Bottom of the lowest band, from local energies, in a face-centred cubic lattice with space group Fm3̄m

A particle in the infinite continuum has H = −∇² + V, where

V = 4 C₁ + 2 C₂
C₁ = cos x cos y cos z
C₂ = cos 2x + cos 2y + cos 2z

Lengths are in units of a/2π and energies of (2πħ/a)²/2m, for a cube of side a. Reciprocal vectors G = (h, j, l) have integer entries that are all even or all odd, and |G|² = h² + j² + l². Bound the least energy E₀, which is measured from V's mean. “+ cyclic” adds the two images, under x → y → z → x, of all the terms before it in its sum.

Bounds are rounded outwards (lower ones down, upper ones up). Percentages come from the printed numbers.

Term by term V ≥ −(4×1 + 2×3) = −10, and subdividing the cell proves V ≥ v = −6.01. To improve on E₀ ≥ −6.01, write H = (∇ + ∇S)†·(∇ + ∇S) + ε, with S real and periodic. Here ε = V + ∇²S − |∇S|² is the local energy of exp(−S). The first term is nonnegative and annihilates exp(−S), so min ε ≤ E₀ ≤ max ε (Barta).

Build S from C₁ and C₂. Each symmetrized wave C below has −∇²C = tC, so its coefficient in ∇Cᵢ·∇Cⱼ is that in CᵢCⱼ times (tᵢ + tⱼ − t)/2.

wave | t | size at most
C₁ | 3 | 1
C₂ | 4 | 3
C₃ = cos(2x + 2y) + cos(2x − 2y) + cyclic | 8 | 6
C₄ = cos 3x cos y cos z + cyclic | 11 | 3
C₅ = cos 2x cos 2y cos 2z | 12 | 1
C₆ = cos 4x + cos 4y + cos 4z | 16 | 3

C₁² = 1/8 + (1/8) C₂ + (1/16) C₃ + (1/8) C₅, so |∇C₁|² = 3/8 + (1/8) C₂ − (1/16) C₃ − (3/8) C₅
C₁C₂ = (3/2) C₁ + (1/2) C₄, so ∇C₁·∇C₂ = 3 C₁ − C₄
C₂² = 3/2 + C₃ + (1/2) C₆, so |∇C₂|² = 6 − 2 C₆

For S = s₁C₁ + s₂C₂, ε has mean −0.375 s₁² − 6 s₂², and its terms include C₁ times 4 − 3 s₁ − 6 s₁s₂ and C₂ times 2 − 4 s₂ − 0.125 s₁².

The coefficients 4/3 and 0.5 would make ∇²S cancel V. Tuned for a term-by-term estimate, S = 0.71 C₁ + 0.44 C₂ gives
ε = −1.3506375 − 0.0044 C₁ + 0.1769875 C₂ + 0.03150625 C₃ + 0.6248 C₄ + 0.1890375 C₅ + 0.3872 C₆.
The waves add up to at most 3.950 in size, so E₀ ≥ −5.31.

Tuned for the true minimum, S = 0.42 C₁ + 0.36 C₂ gives
ε = −0.84375 + 1.8328 C₁ + 0.53795 C₂ + 0.011025 C₃ + 0.3024 C₄ + 0.06615 C₅ + 0.2592 C₆.
Subdivision proves −2.05 ≤ ε ≤ 4.5 everywhere.

Since min ε is concave in S, it can be maximized numerically, and then proved by subdivision. The listed waves join S in order of their terms' sizes in the last ε above. The shortfall is measured from the upper end of −1.4247 ≤ E₀ ≤ −1.4246, which Ritz's method and a Schur complement give in 964 fully symmetric functions (the ground state is positive, so it has that symmetry).

waves in S | rounded coefficients of C₁, C₂ | E₀ ≥ | relative shortfall | time
C₁ and C₂ | 0.42, 0.36 | −2.05 | 44% | 0.1 s
+ C₄, C₆ | 0.57, 0.43 | −1.60 | 12% | 1.2 s
+ C₃, C₅ | 0.56, 0.43 | −1.57 | 10% | 5.2 s
+ 6 more from the previous row's ε | 0.62, 0.45 | −1.459 | 2.4% | 0.9 s

Second-order perturbation theory gives −4²×(1/8)/3 − 2²×(3/2)/4 ≈ −2.167, which is provably too low, by about 52% of |E₀|.

Scale V by λ, and compare the first row's bound and relative shortfall with those of the Schur complement on the 3 functions of least t, which lowers λV among the rest to a floor proved afresh for each λ. Barta's bounds use the unrounded coefficients.

λ | E₀ at most | floor of λV | rounded coefficients in S | Barta | Schur
0.25 | −0.11532 | −1.51 | 0.22, 0.11 | −0.206 (79%) | −0.11593 (0.53%)
1 | −1.4246 | −6.01 | 0.42, 0.36 | −2.05 (44%) | −1.85 (30%)
4 | −12.8 | −24.1 | 0.76, 0.87 | −14.2 (11%) | −23.0 (80%)
16 | −72.7 | −96.1 | 1.4, 1.9 | −74.3 (2.2%) | −113.8 (57%)

Barta's bound is the higher only at λ = 4 and 16.